Magnetization steps of spins 1/2 on a 10-site fragment of the face-centred cubic lattice

All 10 sites have spin s = 1/2. H = Σ J Sᵢ·Sⱼ over 17 bonds:
J = 1 on 1–3, 2–3, 2–6, 2–7, 2–8, 3–4, 3–7, 3–8, 3–9, 4–5, 4–8, 4–9, 5–9, 6–7, 7–8, 8–9, 8–10
Bound the lowest energy E(S) of each total spin. With M the total Sᶻ, which M are provably the ground state's in H − hM?

Bounds on E(S) are rounded outwards (lower ones down, upper ones up), and the largest ε is rounded up. Gaps, steps and percentages come from the printed numbers.

The polarized state has E(5) = 17×0.25 = 4.25. A magnon Σ uᵢS⁻ᵢ lowers this by ε if εuᵢ = Σⱼ J sⱼ(uᵢ − uⱼ). Here Σⱼ J sⱼ is 0.5 on {1,10}, 2 on {2,4,7,9}, 3 on {3,8} and 1 on {5,6}, which leads to ε(ε − 1/2)²(ε − 2)(ε − 5/2)²(ε² − 4ε + 3/2)(ε² − 5ε + 5) = 0. The largest ε is the top root of ε² − 5ε + 5, just under 3.6181. Magnons are bosons whose hard cores and SᶻSᶻ repulsion (J > 0) only raise the energy, so E(5 − k) ≥ 4.25 − 3.6181k, and ε is the saturation field.

For S = 3, split H − 1.8M into solvable pieces, whose minima add up to a lower bound. S(A) sums the spins on the sites A, and a ⊗ b → c gives the sizes of two spins and of their sum. M′ is a piece's own M:
  0.6 S₁·S₃ − 0.6M′ is least at 1/2 ⊗ 1/2 → 0: 0.6×(−0.75) − 0.6×0 = −0.45; likewise S₈·S₁₀
  0.6 S₂·S₆ − 0.6M′ is least at 1/2 ⊗ 1/2 → 0: 0.6×(−0.75) − 0.6×0 = −0.45; likewise S₄·S₅, S₅·S₉ and S₆·S₇
  −0.2 S₃·S₈ is least at 1/2 ⊗ 1/2 → 1: 0.2×(−0.25) = −0.05
  0.4 S₃·S(1,2,4,7,9) is least at 1/2 ⊗ 5/2 → 2: 0.4×(−1.75) = −0.7; likewise S₈·S(2,4,7,9,10)
  0.2 S(2,6,7)² − 0.6M′ is least at spin 1/2: 0.2×0.75 − 0.6×(1/2) = −0.15; likewise S(4,5,9)²
  0.3 S(2,3,7,8)² − 0.6M′ is least at spin 0: 0.3×0 − 0.6×0 = 0; likewise S(3,4,8,9)²
Bonds in several pieces get their full J: 0.6 + 0.4 = 1 on 1–3, 2–3, 2–6, 2–7; 2×0.6 − 0.2 = 1 on 3–8 (and bonds equivalent by symmetry). The pieces' fields total 0.6 on 1, 10; 3×0.6 = 1.8 on 2…9. The field missing on single spins costs at most 2×1.2×(1/2) = 1.2. Subtract the squares' s(s+1) terms, 2.7. The sum is −2×0.45 − 4×0.45 − 0.05 − 2×0.7 − 2×0.15 − 1.2 − 2.7 = −8.35, so at M = S, E(S) ≥ −8.35 + 1.8S.

A moment bound minimizes ⟨H⟩ requiring only ⟨O†O⟩ ≥ 0 for spin polynomials O of a given degree (at degree 3, scalars and vectors on connected sites), and that S² acts as S(S+1) in the moments used. From degree 2 it also uses two facts about a sector's lowest state: ⟨[H, Sᵢ·Sⱼ×Sₖ]⟩ = 0, and ⟨[O, [H, O]]⟩ ≥ 0 for O = Σ c Sᵢ·Sⱼ. At S = 3 the sizes are 13 (<0.1 s), 107 (0.1 s) and 195 (0.2 s) moments. Certified bounds on E(S), with the pieces retuned for each S:
S | multiplets | magnons ≥ | pieces ≥ | degree 1 ≥ | degree 2 ≥ | degree 3 ≥ | trial ≤
4 | 9 | 0.631 | 0.187 | −4.694 | 0.631 | 0.631 | 0.632
3 | 35 | −2.987 | −2.950 | −6.498 | −2.066 | −2.055 | −2.054
2 | 75 | −6.605 | −4.750 | −7.700 | −3.525 | −3.487 | −3.480
1 | 90 | −10.223 | −5.250 | −8.044 | −4.490 | −4.477 | −4.474
0 | 42 | −13.841 | −5.250 | −6.996 | −4.191 | −4.189 | −4.188

Relative to the spectrum's width, about 4.25 + 4.474 = 8.724, the worst gaps to the trial energies are 111% for magnons (at S = 0), 15% for pieces (at S = 2), 61% for degree 1 (at S = 4), 0.52% for degree 2 (at S = 2) and 0.080% for degree 3 (at S = 2).

M = S is lowest wherever its trial energy − hS is below the lower bound − hS′ of every other spin S′. That proves these steps below saturation:
  M = 1 between h = 0 and −3.487 + 4.474 = 0.987
  M = 2 between h = −3.48 + 4.477 = 0.997 and −2.055 + 3.48 = 1.425
  M = 3 between h = −2.054 + 3.487 = 1.433 and 0.631 + 2.054 = 2.685
  M = 4 between h = 0.632 + 2.055 = 2.687 and 4.25 − 0.632 = 3.618
The widest of these, at 3/5 of the full M, spans 35% of the saturation field. With the upper and lower bounds swapped, the same test shows that S = 0 is never lowest at any h ≥ 0.